Ground-state bootstrap of a Kerr oscillator with two- and three-photon driving

A bosonic mode a has, with no cut-off on the number of quanta,
  H = a†²a² − a†a − 3(a†² + a²) − 0.5(a†³ + a³).
Bound its lowest eigenvalue E₀ on both sides.

Bounds, including derived ones, are rounded outwards (lower ones down, upper ones up). Widths and growth factors come from the printed numbers, and keep two significant digits.

Means are taken in a ground state, averaged over complex conjugation, so they are real. The equation of motion is
  [a, H] = 2a†a² − 1.5a†² − 6a† − a
For y(m, n) = ⟨a†ᵐaⁿ⟩, stationarity is the recursion
  2(m − n) y(m + 1, n + 1) + 1.5n y(m + 2, n − 1) − 1.5m y(m − 1, n + 2) + 6n y(m + 1, n − 1) + (m − n)(m + n − 2) y(m, n) − 6m y(m − 1, n + 1) + 1.5n(n − 1) y(m + 1, n − 2) − 1.5m(m − 1) y(m − 2, n + 1) + 3n(n − 1) y(m, n − 2) − 3m(m − 1) y(m − 2, n) + 0.5n(n − 2)(n − 1) y(m, n − 3) − 0.5m(m − 2)(m − 1) y(m − 3, n) = 0
Some of its first cases, as ⟨[O, H]⟩ = 0, are
  O = a: 2⟨a†a²⟩ − 1.5⟨a²⟩ − 7⟨a⟩ = 0
  O = a²: 4⟨a†a³⟩ − 3⟨a†a²⟩ − 12⟨a†a⟩ − 3⟨a⟩ − 6 = 0
  O = a†a²: 2⟨a†²a³⟩ + 1.5⟨a⁴⟩ − 3⟨a†a³⟩ + 6⟨a³⟩ − 11⟨a†a²⟩ − 3⟨a²⟩ − 6⟨a⟩ = 0
  O = a³: 6⟨a†a⁴⟩ − 4.5⟨a†²a²⟩ + 3⟨a³⟩ − 18⟨a†a²⟩ − 9⟨a†a⟩ − 18⟨a⟩ − 3 = 0
No operator lowers the ground energy, so ⟨O†[H, O]⟩ ≥ 0:
  O = a: −2⟨a†²a²⟩ + 1.5⟨a³⟩ + 6⟨a²⟩ + ⟨a†a⟩ ≥ 0
  O = a†: 2⟨a†²a²⟩ − 1.5⟨a³⟩ − 6⟨a²⟩ + 3⟨a†a⟩ − 1 ≥ 0
  O = a†a: 4.5⟨a³⟩ + 12⟨a²⟩ ≥ 0
  O = a²: −4⟨a†³a³⟩ + 3⟨a†a⁴⟩ + 12⟨a†a³⟩ + 3⟨a³⟩ + 6⟨a²⟩ ≥ 0
  O = a†²: 4⟨a†³a³⟩ − 3⟨a†a⁴⟩ − 12⟨a†a³⟩ + 24⟨a†²a²⟩ − 9⟨a³⟩ − 30⟨a²⟩ + 24⟨a†a⟩ ≥ 0

By themselves, squares O†O with O above degree 2 add nothing, since their leading terms can't cancel. They count in the rows that impose both ⟨O†O⟩ ≥ 0 and ⟨O†[H, O]⟩ ≥ 0. The table has the least and greatest ⟨H⟩ that the constraints allow, for all O up to a degree, from exactly checked semidefinite duals. The width between them is relative to 0.0793, the best upper bound's gain over the best coherent state, whose energy is about −21.2180.

constraints | free moments | lower | upper | width | seconds
squares only | 8 | −21.3023 | none | — | 0.01
both, degree 2 | 8 | −21.29773 | −4.9762 | 210 | 0.02
both, degree 3 | 11 | −21.297275196 | −7.6577 | 170 | 0.05
both, degree 4 | 14 | −21.2972751758 | −18.8292 | 31 | 0.08
both, degree 5 | 17 | −21.2972751758 | −21.29727481 | 4.6×10⁻⁶ | 0.2
both, degree 6 | 20 | −21.2972751758 | −21.2972751757 | 1.3×10⁻⁹ | 0.4

A trial state with 70 oscillator states gives E₀ ≤ −21.2972751757. With constraints left out at degree 5, and a looser tolerance that alone can cost up to 8×10⁻¹⁰, each bound's distance from the opposite end of the best interval, [−21.2972751758, −21.2972751757], grows by the factor in brackets:

restriction | lower | upper
O above degree 2 only annihilates | −21.297332 (×5.7×10⁵) | −7.6574 (×3.7×10⁷)
O above degree 2 has at most one creation operator | −21.2972751763 (×6.0) | −7.7804 (×3.7×10⁷)
⟨O†[H, O]⟩ ≥ 0 only to degree 4, stationarity kept | −21.2972751764 (×7.0) | −21.2972713 (×11)
⟨O†O⟩ only to degree 4 | −21.2972751763 (×6.0) | −21.29684 (×1200)

With ⟨H⟩ at most the trial state's energy, the constraints bound other means, beside uncertified values.

mean of | certified at degree 5 | an optimum with squares only
a†a | [5.16334, 5.16335] | 5.16
a†²a² | [27.27013, 27.27014] | 27.27
a† + a | [4.54307, 4.54308] | 4.54
a†² + a² | [10.42836, 10.42837] | 10.43

The best coherent state, rounded to a = 2.3, gives E₀ ≤ −21.2129. The ratio ⟨a†²a²⟩/⟨a†a⟩² is in [1.0228, 1.0229], so the quanta are bunched. The variance of i(a† − a) is in [0.8983, 0.8984], below the vacuum's 1.